Order of two Bloch levels at k = (1, 0, 0) in a body-centred tetragonal lattice with space group I4₁

A particle in the infinite continuum has H = −∇² + V, with

V = 2 C₁ − C₂
C₁ = sin x sin y
C₂ = cos(2x + y) cos z + cos(x − 2y) sin z

The coordinates are the phases bᵢ·r of the conventional cell's reciprocal basis, so ∇² = ∂x² + ∂y² + 1.5∂z², with energies in units of ħ²b₁²/2m. Reciprocal vectors G = (h, j, l) have integer entries with h + j + l even, and |G|² = h² + j² + 1.5l².

At Bloch vector k = (1, 0, 0), sector A is odd under (x, y, z) → (−y, x + π, z + π/2). Sector B is even under (−y, x + π, z + π/2). Bound their lowest levels, E_A and E_B, and Δ = E_B − E_A.

Bounds are rounded outwards (lower ones down, upper ones up). Percentages, and bounds on Δ for this V, come from the printed numbers.

Term by term V ≥ −(2×1 + 1×2) = −4, and subdividing the cell proves V ≥ v = −2.81.

Sector A has symmetrized waves of kinetic energy 1, 3.5, 3.5, …, of which twelve are needed.

function | kinetic energy t | mean square
f₁ = sin x + sin y | 1 | 1
f₂ = sin(x + y) cos z − sin(x − y) sin z | 3.5 | 1/2
f₃ = sin(2x + y) + sin(x − 2y) | 5 | 1
f₄ = sin(2x − y) − sin(x + 2y) | 5 | 1
f₅ = sin 2x cos z − sin 2y sin z | 5.5 | 1/2
f₆ = sin 3x + sin 3y | 9 | 1
f₇ = sin(2x + 2y) cos z + sin(2x − 2y) sin z | 9.5 | 1/2
f₈ = sin(3x + y) cos z − sin(x − 3y) sin z | 11.5 | 1/2
f₉ = sin(3x − y) sin z − sin(x + 3y) cos z | 11.5 | 1/2
f₁₀ = sin(3x − y) cos z + sin(x + 3y) sin z | 11.5 | 1/2
f₁₁ = sin(3x + 2y) − sin(2x − 3y) | 13 | 1
f₁₂ = sin(4x + 2y) cos z + sin(2x − 4y) sin z | 21.5 | 1/2

C₁f₁ = (1/2) f₁ − (1/4) f₃ + (1/4) f₄
C₂f₁ = −(1/2) f₂ − (1/2) f₅ + (1/2) f₇ + (1/2) f₈
Vf₁ = f₁ + 0.5 f₂ − 0.5 f₃ + 0.5 f₄ + 0.5 f₅ − 0.5 f₇ − 0.5 f₈
C₁f₃ = −(1/4) f₁ − (1/4) f₄ + (1/4) f₆ − (1/4) f₁₁
C₂f₃ = (1/2) f₉ + (1/2) f₁₀ + (1/2) f₁₂
Vf₃ = −0.5 f₁ − 0.5 f₄ + 0.5 f₆ − 0.5 f₉ − 0.5 f₁₀ − 0.5 f₁₁ − 0.5 f₁₂

So f₁ has energy θ = 1 + 1 = 2, and squared couplings (after normalization) w₂ = 0.5²/2 = 0.125, w₃ = 0.5² = 0.25, w₄ = 0.5² = 0.25, w₅ = 0.5²/2 = 0.125, w₇ = 0.5²/2 = 0.125 and w₈ = 0.5²/2 = 0.125. Orthogonal to f₁ and f₃, H ≥ t + v ≥ 3.5 − 2.81 = 0.69. So E = 0.58 is a lower bound if the Schur complement of H − E on f₁ and f₃ is nonnegative. Each other function lowers that by at most the product of its couplings over t + v − E, which leaves [[a, b], [b, c]], with
a = 1.42 − 0.125/0.11 − 0.25/1.61 − 0.125/2.11 − 0.125/6.11 − 0.125/8.11 ≥ 0.033
c = 4.42 − 0.25/1.61 − 0.25/5.61 − 0.25/8.11 − 0.25/9.61 − 0.125/18.11 ≥ 4.156
|b| = |−0.5 + 0.25/1.61| ≤ 0.345
As a > 0 and ac ≥ b², E_A ≥ 0.58. From above, f₁ + u f₃ has energy (2 − u + 5 u²)/(1 + u²), and u = 0.16 gives E_A ≤ 1.92.

Sector B starts at t = 1, 3.5, 3.5, …, of which twelve are needed.

function | t | mean square
g₁ = sin x − sin y | 1 | 1
g₂ = sin(x + y) cos z + sin(x − y) sin z | 3.5 | 1/2
g₃ = sin(2x + y) − sin(x − 2y) | 5 | 1
g₄ = sin(2x − y) + sin(x + 2y) | 5 | 1
g₅ = sin 2x cos z + sin 2y sin z | 5.5 | 1/2
g₆ = sin 3x − sin 3y | 9 | 1
g₇ = sin(2x + 2y) cos z − sin(2x − 2y) sin z | 9.5 | 1/2
g₈ = sin(3x + y) cos z + sin(x − 3y) sin z | 11.5 | 1/2
g₉ = sin(3x − y) sin z + sin(x + 3y) cos z | 11.5 | 1/2
g₁₀ = sin(3x − y) cos z − sin(x + 3y) sin z | 11.5 | 1/2
g₁₁ = sin(3x + 2y) + sin(2x − 3y) | 13 | 1
g₁₂ = sin(4x + 2y) cos z − sin(2x − 4y) sin z | 21.5 | 1/2

C₁g₁ = −(1/2) g₁ − (1/4) g₃ + (1/4) g₄
C₂g₁ = −(1/2) g₂ + (1/2) g₅ − (1/2) g₇ + (1/2) g₈
Vg₁ = −g₁ + 0.5 g₂ − 0.5 g₃ + 0.5 g₄ − 0.5 g₅ + 0.5 g₇ − 0.5 g₈
C₁g₃ = −(1/4) g₁ + (1/4) g₄ + (1/4) g₆ − (1/4) g₁₁
C₂g₃ = (1/2) g₉ − (1/2) g₁₀ + (1/2) g₁₂
Vg₃ = −0.5 g₁ + 0.5 g₄ + 0.5 g₆ − 0.5 g₉ + 0.5 g₁₀ − 0.5 g₁₁ − 0.5 g₁₂

Here θ = 1 − 1 = 0, and w₂ = 0.5²/2 = 0.125, w₃ = 0.5² = 0.25, w₄ = 0.5² = 0.25, w₅ = 0.5²/2 = 0.125, w₇ = 0.5²/2 = 0.125 and w₈ = 0.5²/2 = 0.125. Keeping g₁ and g₃, with E = −0.36 below 3.5 − 2.81:
a = 0.36 − 0.125/1.05 − 0.25/2.55 − 0.125/3.05 − 0.125/7.05 − 0.125/9.05 ≥ 0.0703
c = 5.36 − 0.25/2.55 − 0.25/6.55 − 0.25/9.05 − 0.25/10.55 − 0.125/19.05 ≥ 5.1659
|b| = |−0.5 − 0.25/2.55| ≤ 0.5981
As a > 0 and ac ≥ b², E_B ≥ −0.36. From above, g₁ + u g₃ has energy (−u + 5 u²)/(1 + u²), and u = 0.099 gives E_B ≤ −0.049.

So far −2.28 ≤ Δ ≤ −0.629, which already puts B lower. Now let P project on a sector's n functions of least kinetic energy, listed above or not. Ritz's upper bound ignores the rest. Schur's lower bound keeps the couplings to them, but lowers V to −2.81 among them. Aronszajn's lowers W = V + 2.81 ≥ 0 to WP(PWP)⁻¹PW, and also bounds the second level, which Temple's inequality needs.

sector | n | Ritz (upper) | Schur | Aronszajn | Temple | (upper − best lower)/splitting | time
A | 1 | 2.00 | 0.56 | 0.61 | no bound | 71% | 4 ms
A | 3 | 1.93 | 1.25 | 1.35 | −1.25 | 30% | 5 ms
A | 7 | 1.765 | 1.728 | 1.729 | 1.593 | 1.8% | 5 ms
A | 16 | 1.752 | 1.736 | 1.736 | 1.662 | 0.82% | 6 ms
A | 36 | 1.74097 | 1.74038 | 1.74038 | 1.73382 | 0.030% | 9 ms
A | 85 | 1.7404758 | 1.7404735 | 1.7404736 | 1.7404230 | 0.00011% | 21 ms
B | 1 | 0.00 | −0.39 | −0.33 | −1.45 | 17% | 5 ms
B | 3 | −0.03 | −0.33 | −0.29 | −0.47 | 13% | 4 ms
B | 7 | −0.172 | −0.216 | −0.214 | −0.276 | 2.2% | 5 ms
B | 16 | −0.190 | −0.211 | −0.210 | −0.246 | 1.0% | 6 ms
B | 36 | −0.20585 | −0.20631 | −0.20630 | −0.20830 | 0.023% | 9 ms
B | 85 | −0.2062502 | −0.2062535 | −0.2062534 | −0.2062813 | 0.00016% | 25 ms

Hence −1.9467292 ≤ Δ ≤ −1.9467238, and B is lower. Among all the levels at this k (uncertified), E_A is band 6 and E_B is band 1.

First-order perturbation theory gives Δ = −2. Second order gives 2 − 0.125/2.5 − 0.5/4 − 0.125/4.5 − 0.125/8.5 − 0.125/10.5 ≈ 1.7706 for A, which is provably too high, by about 1.5% of |Δ|. For B it gives 0 − 0.125/2.5 − 0.5/4 − 0.125/4.5 − 0.125/8.5 − 0.125/10.5 ≈ −0.2294, which is provably too low, by about 1.2% of |Δ|.

With λV in place of V, second order predicts Δ ≈ −2 λ.

λ | predicted | certified Δ
−1 | 2.00 | [1.94, 1.95]
0.25 | −0.500 | [−0.500, −0.499]
0.5 | −1.00 | [−0.994, −0.993]
1 | −2.00 | [−1.95, −1.94]
2 | −4.00 | [−3.27, −3.26]
4 | −8.00 | [−3.68, −3.67]